Bosons with density-assisted hopping on the breathing pyrochlore lattice at filling 1/2

Each site of the infinite breathing pyrochlore lattice (up and down tetrahedra share corners) holds any number of bosons, n = b†b. A site has 3 up bonds and 3 down bonds.
H = −Σ_up K_ij − 3 Σ_down K_ij + Σ u_i, with K_ij = b_i†b_j + (1/3)b_i†(n_i + n_j)b_j + h.c. and u = 30n(n − 1).
Bound e, the lowest energy per site at mean density ⟨n⟩ = 1/2.

Bounds and percentage ranges are rounded outwards (lower ends down, upper ends up). Gaps and other percentages come from the printed numbers.

Anderson's bound writes H as a sum of overlapping cluster Hamiltonians h, each at least its lowest level. A chemical potential handles the density: replacing u by v = u + 2n shifts e by 1. Each h conserves N = Σ n, so small N can be diagonalized (levels at or near the minimum are rounded down, to certified floors). For the tail of large N, h is bounded by a sum of one-site floors, since K_ij ≤ κ_i + κ_j with κ = (2/3)n + (2/3)n².
An up bond has h = −K₁₂ + (1/12)(v₁ + v₂). On |1, 1⟩, |2, 0⟩ (symmetrized) it is [1/3, −8/3; −8/3, 16/3]. For N = 0…2 the lowest levels are 0, −0.8334, −0.822. For whole n the floor is (11/6)n² − 3n ≥ 2n − 19/6 on each end, so h ≥ 2N − 19/3, which is at least −0.3334 from N = 3 on.
A down bond has 3 times the h of an up bond.
So e ≥ −1 + 3/2 × (−0.8334) + 3/2 × (−2.5002) ≥ −6.001.

For the star of bonds around a site, let h be 0.52u + 2.75n at the centre, plus the mean of 0.12u + 0.55n − 1.5K over its 3 up neighbours, plus the mean of 0.36u + 2.04n − 4.5K over its 3 down neighbours. For N = 0…7 the lowest levels are 0, −1.257, −1.813, −2.035, −2.0375, −1.815, −1.253, −0.032, and none is below 1.860 from there to N = 11. For whole n the floor is 11.6n² − 16.85n ≥ 3n − 8.25 on the centre, (13/15)n² − 1.35n ≥ 3n − 5.25 on each of 3 tips and 2.6n² − 3.92n ≥ 3n − 4.32 on each of 3 tips, so h ≥ 3N − 36.96, which is at least −0.96 from N = 12 on. The stars add up to H with u replaced by u + 5.34n, so e ≥ −2.67 − 2.0375 ≥ −4.708.

Trial states bound e from above. The best Gutzwiller product of one-site states that was found has probabilities P(0), P(1), … ≈ 0.520, 0.461, 0.019, <0.001, … with |⟨b⟩| = 0.63. From its unrounded amplitudes, on-site energy 1.207 and hopping −5.4208 give e ≤ −4.213. Products of clusters of 2 sites, holding 1/3 of the down bonds, give −4.252. Those of 3 sites, holding 1/6 of the up bonds and 1/2 of the down bonds, give −4.289. Those of 4 sites, holding all the down bonds, give −4.418.

In the table, a cluster's bonds first have equal weights within a class, each with its share of its ends. Then each u, n and bond gets its own weight. The chemical potential is optimized for every entry. Sectors up to the listed N are certified one by one, on symmetric states, which hold the lowest level by Perron–Frobenius. A double star is a bond and every bond that touches it. A star's rim is the bonds among its tips. 'With all neighbours' adds every adjacent site, and all bonds among them. A 4-clique is four mutually bonded sites. An asterisk means that the tail's floor is reached, so a higher N could do better. Gaps from the reweighted bounds to −4.418 are relative to T = 5.44, the size of the hopping energy in the cluster product.
clusters | sites | N ≤ | states in the largest sector | e ≥ (equal) | e ≥ (reweighted) | gap | seconds
bonds | 2, 2 | 24 | 13 | −6.001 | −6.001 | 29% | 0.1
triangles | 3, 3 | 5 | 5 | −5.087 | −5.087 | 12% | 0.06
4-cliques | 4, 4 | 6 | 9 | −5.064 | −5.064 | 12% | 0.08
stars | 7 | 12 | 1387 | −4.712 | −4.707 | 5.3% | 1
stars with their rims | 7 | 12 | 1387 | −4.766 | −4.695 | 5.1% | 1
double stars | 10, 10 | 17 | 74047 | −4.662* | −4.639* | 4.1% | 130
bonds with all neighbours | 10, 10 | 14 | 22913 | −4.734* | −4.635* | 4.0% | 32

For the bonds with all neighbours, leaving the weights of n, of u or of the bonds unoptimized gives −4.687, −4.693 or −4.731. With all weights free, also making equivalent sites agree on every P(n) up to n = 4 adds nothing visible. Thus −4.635 ≤ e ≤ −4.418, and the Gutzwiller bound is too high by 3.7% to 7.8% of T.

With the hopping scaled by s, using reweighted stars with their rims:
s | e ≥ | Gutzwiller e ≤ | its largest |⟨b⟩|
1/4 | −0.967 | −0.820 | 0.53
1/2 | −2.086 | −1.793 | 0.57
3/4 | −3.335 | −2.927 | 0.60
5/4 | −6.146 | −5.629 | 0.65
As e is concave in s, the true hopping energy at s = 1 is at least (−6.146 + 4.418)/0.25 = −6.912 and at most (−4.418 + 2.086)/0.5 = −4.664.